Exactly solvable pieces for the spin-3/2 Heisenberg model on a modulated kagome lattice, J = (1, 1/2, 3/4, −1)

Spins 3/2 sit on an infinite kagome lattice with a periodic pattern of couplings. Its 2D cell has six sites (A1, A2, B1, B2, C1, C2), and A2(1,0) is A2 shifted by (1,0) cells. Each cell's twelve bonds form four symmetry classes:
class 1, J₁ = 1: A1–A2, A1–A2(1,0) (making chains)
class 2, J₂ = 1/2: B1–C1(0,1), B1–C2(1,1), B2–C1, B2–C2 (making chains)
class 3, J₃ = 3/4: A1–B1, A1–B2, A2–B1(−1,0), A2–B2 (making chains)
class 4, J₄ = −1: C1–C2, C1–C2(1,0) (making chains)
H = Σ J Sᵢ·Sⱼ counts each bond once, with ħ = 1. Bound the ground-state energy per site, e.

Decimal bounds are rounded outwards (lower ones down, upper ones up). Gaps and percentages come from the printed numbers.

Let cₖ be the mean of ⟨S·S⟩ over class k. The classes have 1/3, 2/3, 2/3 and 1/3 bonds per site, so e = (1/3)c₁ + (1/3)c₂ + (1/2)c₃ − (1/3)c₄. An operator inequality on a small piece, averaged over its symmetry copies, constrains c₁, c₂, c₃ and c₄ in any state. Minimizing e under such constraints gives a lower bound. A piece's sites are numbered as listed, and a sum of spins shares its letter with its quantum number.

Single bonds allow −15/4 ≤ c₁, c₂, c₃, c₄ ≤ 9/4, so e ≥ −41/8, with the optimum c = (−15/4, −15/4, −15/4, 9/4).

Stars.
(a) On the three-arm star {B1, A1, C1(0,1), C2(1,1)}, K = S₂+S₃+S₄ and T = S₁+K give S₁·K = (1/2)T(T+1) − (1/2)K(K+1) − 15/8, with minimum −33/4 at (K, T) = (9/2, 3) (next −27/4 at (7/2, 2), then −21/4 at (5/2, 1)). Its bonds 1–3, 1–4 (class 2) and 1–2 (class 3) give 2c₂ + c₃ ≥ −33/4, which the last optimum's −45/4 violates.
(b) On the four-arm star {A1, A2, B1, B2, A2(1,0)}, K = S₂+S₃+S₄+S₅ and T = S₁+K give S₁·K = (1/2)T(T+1) − (1/2)K(K+1) − 15/8, with minimum −21/2 at (K, T) = (6, 9/2) (next −9 at (5, 7/2), then −15/2 at (4, 5/2)). Its bonds 1–2, 1–5 (class 1) and 1–3, 1–4 (class 3) give 2c₁ + 2c₃ ≥ −21/2, which the last optimum's −15 violates.
By c₄ ≤ 9/4, (a) and (b), e = (1/3)(−c₄) + (1/6)(2c₂ + c₃) + (1/6)(2c₁ + 2c₃) ≥ −3/4 − 11/8 − 7/4 = −31/8, now at c = (−3, −3, −9/4, 9/4).

Simplices.
(c) On the triangle {A1, A2, B2}, T = S₁+S₂+S₃ gives S₁·S₂ + S₁·S₃ + S₂·S₃ = (1/2)T(T+1) − 45/8, with minimum −21/4 at T = 1/2 (next −15/4 at 3/2, then −5/4 at 5/2). Its bonds 1–2 (class 1) and 1–3, 2–3 (class 3) give c₁ + 2c₃ ≥ −21/4, which the last optimum's −15/2 violates.
The new optimum also rests on pieces of an earlier kind.
(d) On the two-arm star {A1, A2, A2(1,0)}, K = S₂+S₃ and T = S₁+K give S₁·K = (1/2)T(T+1) − (1/2)K(K+1) − 15/8, with minimum −6 at (K, T) = (3, 3/2) (next −9/2 at (2, 1/2), then −7/2 at (3, 5/2)). Its two bonds of class 1 give 2c₁ ≥ −6, which the last optimum's −6 just meets.
(e) The two-arm star {B1, C1(0,1), C2(1,1)} has the levels of (d). Its two bonds of class 2 give 2c₂ ≥ −6, which the last optimum's −6 just meets.
By c₄ ≤ 9/4, (d), (e) and (c), e = (1/3)(−c₄) + (1/24)(2c₁) + (1/6)(2c₂) + (1/4)(c₁ + 2c₃) ≥ −3/4 − 1/4 − 1 − 21/16 = −53/16, now at c = (−3, −3, −9/8, 9/4).

Pieces with weighted inner bonds.
(f) On the 5-site piece {B1, C1(0,1), C2(1,1), A1, A2(1,0)}, K = S₄+S₅, L = S₂+S₃+K and T = S₁+L give 2S₁·L + 3S₄·S₅ = T(T+1) − L(L+1) + (3/2)K(K+1) − 15, with minimum −93/4 at (K, L, T) = (0, 3, 3/2) and (1, 4, 5/2) (next −81/4). Its bonds 4–5 (class 1), 1–2, 1–3 (class 2) and 1–4, 1–5 (class 3), counted with their weights, give 3c₁ + 4c₂ + 4c₃ ≥ −93/4, which the last optimum's −51/2 violates.
(g) On the 5-site piece {B1, C1(0,1), C2(1,1), A1, A2(1,0)}, K = S₄+S₅, L = S₂+S₃+K and T = S₁+L give 4S₁·L + 3S₄·S₅ = 2T(T+1) − 2L(L+1) + (3/2)K(K+1) − 75/4, with minimum −153/4 at (K, L, T) = (1, 4, 5/2) and (2, 5, 7/2) (next −141/4 at (0, 3, 3/2) and (3, 6, 9/2)). Its bonds 4–5 (class 1), 1–2, 1–3 (class 2) and 1–4, 1–5 (class 3), counted with their weights, give 3c₁ + 8c₂ + 8c₃ ≥ −153/4, which the last optimum's −42 violates.
(h) On the bow tie {A1, A2, B2, B1, A2(1,0)}, K = S₂+S₃, L = S₄+S₅, M = K+L and T = S₁+M give 4S₁·M + 3S₄·S₅ + 3S₂·S₃ = 2T(T+1) − 2M(M+1) + (3/2)L(L+1) + (3/2)K(K+1) − 30, with minimum −69/2 at (K, L, M, T) = (1, 1, 2, 1/2), (1, 2, 3, 3/2) and (2, 2, 4, 5/2) (next −63/2), up to swapping like groups of sites. Its bonds 1–2, 1–5 (class 1) and 1–3, 1–4, 2–3, 4–5 (class 3), counted with their weights, give 8c₁ + 14c₃ ≥ −69/2, which the last optimum's −159/4 violates.
By c₄ ≤ 9/4, (f), (g) and (h), e = (1/3)(−c₄) + (19/252)(3c₁ + 4c₂ + 4c₃) + (1/252)(3c₁ + 8c₂ + 8c₃) + (1/84)(8c₁ + 14c₃) ≥ −3/4 − 589/336 − 17/112 − 23/56 = −515/168, now at c = (−11/4, −20/7, −25/28, 9/4).

Trial states give upper bounds.
Point the spins in a plane, with A1 at 0°, A2 at 135°, B1 at 240°, B2 at 240°, C1 at 60°, C2 at 60° in every cell. Then c₁ = (9/4)cos 135°, c₂ = (9/4)cos 180°, c₃ = (9/8)cos 105° + (9/8)cos 120° and c₄ = (9/4)cos 0°, so e ≤ −2.4571.
Put A2, C1 and C2 down and A1, B1 and B2 up in every cell. Then 2 of 2, 4 of 4, 2 of 4 and 0 of 2 bonds are antiparallel, so c = (−9/4, −9/4, 0, 9/4) and e ≤ −9/4 = −2.25.
On each antiparallel bond, with i up and j down, now apply exp(−2iθ SˣᵢSʸⱼ), and write s = sin θ, u = cos θ. These gates commute, and a partner of spin S shortens a site's mean spin by u^(2S). Summing 2S over a site's partners gives m = 6 (A1, C1, C2), 12 (A2) and 9 (B1, B2). With g = uᵐ⁻¹, a gated bond's ⟨S·S⟩ is multiplied by gᵢgⱼ + s(gᵢ + gⱼ), and any other's by u^(2S) for each partner that its ends don't share:
  c₁ = −(9/4)u¹⁶ − (9/4)su⁵ − (9/4)su¹¹
  c₂ = −(9/4)u¹³ − (9/4)su⁵ − (9/4)su⁸
  c₃ = (9/8)u⁹ − (9/8)u¹⁹ − (9/8)su⁸ − (9/8)su¹¹
  c₄ = (9/4)u⁶
At s = 0.12, c ≈ (−2.5132, −2.5627, −0.1783, 2.1542) and e ≤ −2.4991.

Each row keeps the pieces above it, except in the last column. Gaps run from the exact fractions above to the −2.4991 of the gated state, relative to its magnitude.
pieces added | inequalities kept for these pieces (the strongest for each left side) | e ≥ | gap | e ≥ from these and single bonds
single bonds | 8 | −5.1250 | 105% | −5.1250
stars | 13 | −3.8750 | 55% | −3.8750
simplices | 2 | −3.3125 | 33% | −3.6250
pieces with weighted inner bonds | 87 | −3.0655 | 23% | −3.0655
The last column also rests on:
  for simplices, e = (1/12)c₁ + (1/3)c₂ + (1/3)(−c₄) + (1/4)(c₁ + 2c₃) ≥ −5/16 − 5/4 − 3/4 − 21/16 = −29/8
Of the inequalities kept in all rows together, 94 aren't printed above, as no bound in the table needs them.

So −3.0655 ≤ e ≤ −2.4991. The gated state leaves slack 0.0958 in c₄ ≤ 9/4, 4.7464 in (f), 8.7824 in (g) and 11.8982 in (h). Multiplied by 1/3, 19/252, 1/252 and 1/84, that is 6%, 63%, 6% and 25% of the gap of 0.5664. With e ≤ −2.4991, the inequalities above force c₁ ≥ −3.000; −3.000 ≤ c₂ ≤ −1.122; c₃ ≤ 0.502; c₄ ≥ 0.550.